Pairing of 52 active spin-½ atoms in shells of a 2:1 prolate trap: quasi-spin bounds

Above three frozen levels, the model keeps five levels at ε = 0, 1, 2, 3, 4 (in model units), with room for Ω = 3, 6, 6, 10, 10 time-reversed pairs. All 52 spin-½ atoms are paired (seniority 0). With p_j pairs in level j, and S₊ = Σ S_j₊ creating a pair in any state,
H = 2 p₂ + 4 p₃ + 6 p₄ + 8 p₅ − G S₊S₋, G = 0.06.
Bound the lowest energy E in this sector.

Bounds are rounded outwards (lower ones down, upper ones up), and the terms that go into them to the safe side. Gaps come from the printed numbers, unless stated otherwise.

The levels are quasi-spins 3/2, 3, 3, 5, 5, with S_j₊S_j₋ = p_j(Ω_j − p_j + 1). The Fermi sea p = (3, 6, 6, 10, 1) gives E ≤ 104 − 0.06·(3·1 + 6·1 + 6·1 + 10·1 + 1·10) = 101.9. The total quasi-spin is ≤ 35/2, so its Casimir gives S₊S₋ ≤ 26·10 = 260 and E ≥ 104 − 0.06·260 = 88.4. The state φ that attains 260 fills each level to 26/35, and has energy (26/35)·176 − 15.6 ≤ 115.143.

Schur complement. The state φ draws 26 of 35 places without replacement, so its energy variance is (26·9/34)·[1120/35 − (176/35)²] ≤ 46.2045. Orthogonal to φ the quasi-spin is ≤ 33/2, so S₊S₋ ≤ 25·9 and H ≥ 104 − 0.06·225 = 90.5. With φ's energy rounded down, the lower root of (115.1428 − E)(90.5 − E) = 46.2045 gives E ≥ 88.749.

Pair vibrations (RPA). Close the lowest four levels, with 25 pairs and energy 96. Let b = S_j₋/√Ω_j above and S_j₊/√Ω_j below. Then b†b is at most the number of excitations and [b, b†] ≤ 1, so Bogoliubov's sum of squares for true bosons, if stable, still bounds H from below. Give the bosons the coupling 0.042, and bound the other 0.018 of G by the Casimir. The modes solve
3/z + 6/(z − 2) + 6/(z − 4) + 10/(z − 6) + 10/(8 − z) = 1/0.042.
At z = 7.1202 the left side is at most 0.42134 + 1.17183 + 1.92296 + 8.92698 + 11.36622 < 1/0.042, so this chemical potential is stable, and the roots below that are ≤ 0.1037, 2.2243, 4.2553 and 6.9266. Their shifts from the closed levels give the zero-point energy, and the extra pair counts at the chemical potential, so E ≥ 96 + 7.1202 − (0.1037 − 0) − (2.2243 − 2) − (4.2553 − 4) − (6.9266 − 6) − 0.018·260 ≥ 96.930.

Barta. No off-diagonal element of H is positive, so E is at least the least local energy Hψ/ψ of any ψ > 0. With the amplitude Π x_j^p_j on each placement of the 26 pairs, Hψ/ψ = Σ 2ε_j p_j − G[26 + (Σ p_j/x_j)(Σ (Ω_j − p_j) x_j)]. For x = 1, 0.767, 0.551, 0.325, 0.103, the five lowest of the 559 fillings p and the highest are
(3, 6, 6, 10, 1): 104 − 0.06·(26 + 62.19·0.927) ≥ 98.980
(3, 6, 6, 1, 10): 122 − 0.06·(26 + 121.8763·2.925) ≥ 99.050
(3, 3, 0, 10, 10): 146 − 0.06·(26 + 134.768·5.607) ≥ 99.101
(0, 6, 0, 10, 10): 152 − 0.06·(26 + 135.6793·6.306) ≥ 99.104
(2, 4, 0, 10, 10): 148 − 0.06·(26 + 135.0718·5.84) ≥ 99.110
(0, 5, 6, 10, 5): 134 − 0.06·(26 + 96.7212·4.282) ≥ 107.590
So E ≥ 98.980.

Cauchy–Schwarz. Here the hole ordering S₊S₋ = S₋S₊ + 17 does better. With weights w = 0.024, 0.0653, 0.1025, 0.3178, 0.4904 of sum 1, S₋S₊ ≤ Σ S_j₋S_j₊/w_j, so H ≥ Σ f_j(p_j) − 1.02 with convex f_j:
f₁ = −(0.06/0.024)(p + 1)(3 − p), increments −2.500, 2.500, 7.500
f₂ = 2 p − (0.06/0.0653)(p + 1)(6 − p), increments −1.675, 0.162, 2.000, 3.838, 5.675, 7.513
f₃ = 4 p − (0.06/0.1025)(p + 1)(6 − p), increments 1.659, 2.829, 4.000, 5.171, 6.341, 7.512
f₄ = 6 p − (0.06/0.3178)(p + 1)(10 − p), increments 4.490, 4.867, 5.245, 5.622, …, 7.888
f₅ = 8 p − (0.06/0.4904)(p + 1)(10 − p), increments 7.021, 7.266, 7.511, 7.755, …, 9.223
The 26 smallest increments end at 7.512 (next: 7.513) and give p = (3, 5, 6, 9, 3), so E ≥ 0 + 4.4869 + 24 + 52.112 + 20.5742 − 1.02 ≥ 100.153.

The projected BCS state (S₁₊ + 0.74 S₂₊ + 0.48 S₃₊ + 0.23 S₄₊ + 0.047 S₅₊)²⁶|0⟩/26! has a squared norm of about 7.82×10⁻²⁰, the t²⁶ coefficient of (1 + t)³ (1 + 0.5476 t)⁶ (1 + 0.2304 t)⁶ (1 + 0.0529 t)¹⁰ (1 + 0.002209 t)¹⁰. It has ⟨p⟩ ≈ 2.98, 5.94, 5.85, 8.98, 2.25 and, from unrounded values, Σ 2ε_j⟨p_j⟩ ≤ 107.16456 and ⟨S₊S₋⟩ ≥ 110.66861, so E ≤ 107.16456 − 0.06·110.66861 ≤ 100.5245. Barta's least and greatest local energies Hψ/ψ for a converged ψ > 0 (559 components, 30 ms) give 100.4961 ≤ E ≤ 100.4962, with ⟨p⟩ ≈ 2.98, 5.94, 5.85, 8.98, 2.25. That upper bound is a gain of 1.4038 on the sea, of which this projected state misses 2.0%.

The column G = 0.06 gives the gap from each lower bound above to 100.4962, as a share of that gain. The other two use their own gains, and retuned, unrounded bounds.
method | G = 0.015 | G = 0.06 | G = 0.24 | time
Casimir | 8819% | 862% | 67% | <1 ms
Schur | 11812% | 837% | 48% | <1 ms
bosons | 15% | 254% | 41% | 0.1 s
Barta | 345% | 108% | 3.6% | 50 ms
Cauchy–Schwarz | 0.17% | 24% | 18% | 0.1 s